16 free fermions in a polyomino of 15 squares

· · A B C · ·
· D E F G · ·
H I J K L M N
O · · · · · ·

A to O are unit squares. Spinless fermions fill the lowest 16 levels λₙ of the continuum −∇² in their union, which has hard walls. Bound each level and the total energy. How sharp is Yang's inequality?

Bounds are rounded outwards (lower ones down, upper ones up). Gaps and percentages come from the printed bounds.

With area 15, the Li–Yau bound on the sum is 2π×16²/15 ≥ 107.2. Cutting the region into rectangles, and freeing each side that isn't entirely wall, lowers every level. A rectangle's levels are π² times the sum of (half-waves/length)² along x and y:

piece | size | hard on | levels/π²
ABCEFGJKL | 3×3 | bottom, top | 0 + (1/3)² = 1/9; (1/3)² + (1/3)² = 2/9; 0 + (2/3)² = 4/9; (1/3)² + (2/3)² = 5/9; (2/3)² + (1/3)² = 5/9; (2/3)² + (2/3)² = 8/9; 0 + 1 = 1; (1/3)² + 1 = 10/9; 1 + (1/3)² = 10/9; (2/3)² + 1 = 13/9; 1 + (2/3)² = 13/9; too high: 0 + (4/3)² = 16/9
DI | 1×2 | bottom, top | 0 + (1/2)² = 1/4; 0 + 1 = 1; 1 + (1/2)² = 5/4; too high: 1 + 1 = 2
HO | 1×2 | left, bottom, top | (1/2)² + (1/2)² = 1/2; (1/2)² + 1 = 5/4; too high: (1/2)² + (3/2)² = 5/2
MN | 2×1 | right, bottom, top | (1/4)² + 1 = 17/16; too high: (3/4)² + 1 = 25/16

Hard partitions raise every level:

piece | size | levels/π²
ABCEFGJKL | 3×3 | (1/3)² + (1/3)² = 2/9; (1/3)² + (2/3)² = 5/9; (2/3)² + (1/3)² = 5/9; (2/3)² + (2/3)² = 8/9; (1/3)² + 1 = 10/9; 1 + (1/3)² = 10/9; (2/3)² + 1 = 13/9; 1 + (2/3)² = 13/9; (1/3)² + (4/3)² = 17/9; (4/3)² + (1/3)² = 17/9; 1 + 1 = 2; too high: (2/3)² + (4/3)² = 20/9
DI, HO | 1×2 | 1 + (1/2)² = 5/4; 1 + 1 = 2; too high: 1 + (3/2)² = 13/4
MN | 2×1 | (1/2)² + 1 = 5/4; 1 + 1 = 2; too high: (3/2)² + 1 = 13/4

Crouzeix–Raviart levels μₙ on triangles of diameter at most h give 1/λₙ ≤ 1/μₙ + (0.1893h)² (Liu). This proves λ₂₀ ≥ 22.2, which lets the Lehmann–Goerisch method turn 19 piecewise polynomial Ritz functions into lower bounds. Level by level, there are four lower bounds and two upper ones:

n | ≥ cut | ≥ enclosing 7×4 box | ≥ Liu | ≥ Lehmann | ≤ Ritz | ≤ partitioned
1 | 1.09 | 0.81 | 1.91 | 1.92748 | 1.92749 | 2.20
2 | 2.19 | 1.42 | 3.94 | 3.97774 | 3.97776 | 5.49
3 | 2.46 | 2.42 | 5.25 | 5.29010 | 5.29011 | 5.49
4 | 4.38 | 2.66 | 6.45 | 6.51567 | 6.51569 | 8.78
5 | 4.93 | 3.27 | 8.10 | 8.20693 | 8.20697 | 10.97
6 | 5.48 | 3.83 | 9.08 | 9.23918 | 9.23925 | 10.97
7 | 5.48 | 4.28 | 10.30 | 10.39904 | 10.39909 | 12.34
8 | 8.77 | 5.65 | 10.89 | 11.03023 | 11.03029 | 12.34
9 | 9.86 | 5.69 | 11.42 | 11.55166 | 11.55172 | 12.34
10 | 9.86 | 5.75 | 12.27 | 12.42164 | 12.42171 | 14.26
11 | 10.48 | 6.35 | 13.20 | 13.38361 | 13.38369 | 14.26
12 | 10.96 | 7.36 | 14.25 | 14.46041 | 14.46050 | 18.65
13 | 10.96 | 7.50 | 15.74 | 16.00083 | 16.00100 | 18.65
14 | 12.33 | 7.86 | 16.71 | 16.99086 | 16.99103 | 19.74
15 | 12.33 | 8.77 | 17.64 | 17.93606 | 17.93655 | 19.74
16 | 14.25 | 9.71 | 18.30 | 18.55624 | 18.55803 | 19.74

Below, bracketing sums the cut and partitioned columns, and the finer Liu row and the last row sum theirs. The other rows are separate runs. Rows with a polynomial degree use Lehmann–Goerisch and Ritz, on meshes that are plain or graded towards the re-entrant corners. Liu's totals are compared with the last upper bound.

method | size | total ≥ | total ≤ | gap/upper | time
bracketing | 4 and 4 pieces | 125 | 206 | 39% | –
Liu, h = 0.50 | 338 edges | 148.1 | – | 17% | 40 ms
Liu, h = 0.13 | 5672 edges | 175.4 | – | 1.4% | 0.8 s
degree 2 | 99 functions | no bound, as Ritz value 19 is 24.36 | 188.4 | – | 7 ms
degree 3 | 238 functions | 174.0 | 178.9 | 2.7% | 30 ms
degree 3, graded | 646 functions | 176.4 | 178.4 | 1.1% | 60 ms
degree 5, graded | 3016 functions | 177.8876 | 177.8909 | 0.0019% | 0.2 s

In the plane, Yang's second inequality limits each level to three times the mean of those before it. For n = 2 to 16, the Ritz values make that at most 5.79, 8.86, 11.2, 13.3, 15.6, 17.6, 19.6, 21.3, 22.8, 24.2, 25.7, 27.2, 28.8, 30.3, 31.9. It comes closest at n = 2, where Lehmann's bound is 69% of the limit.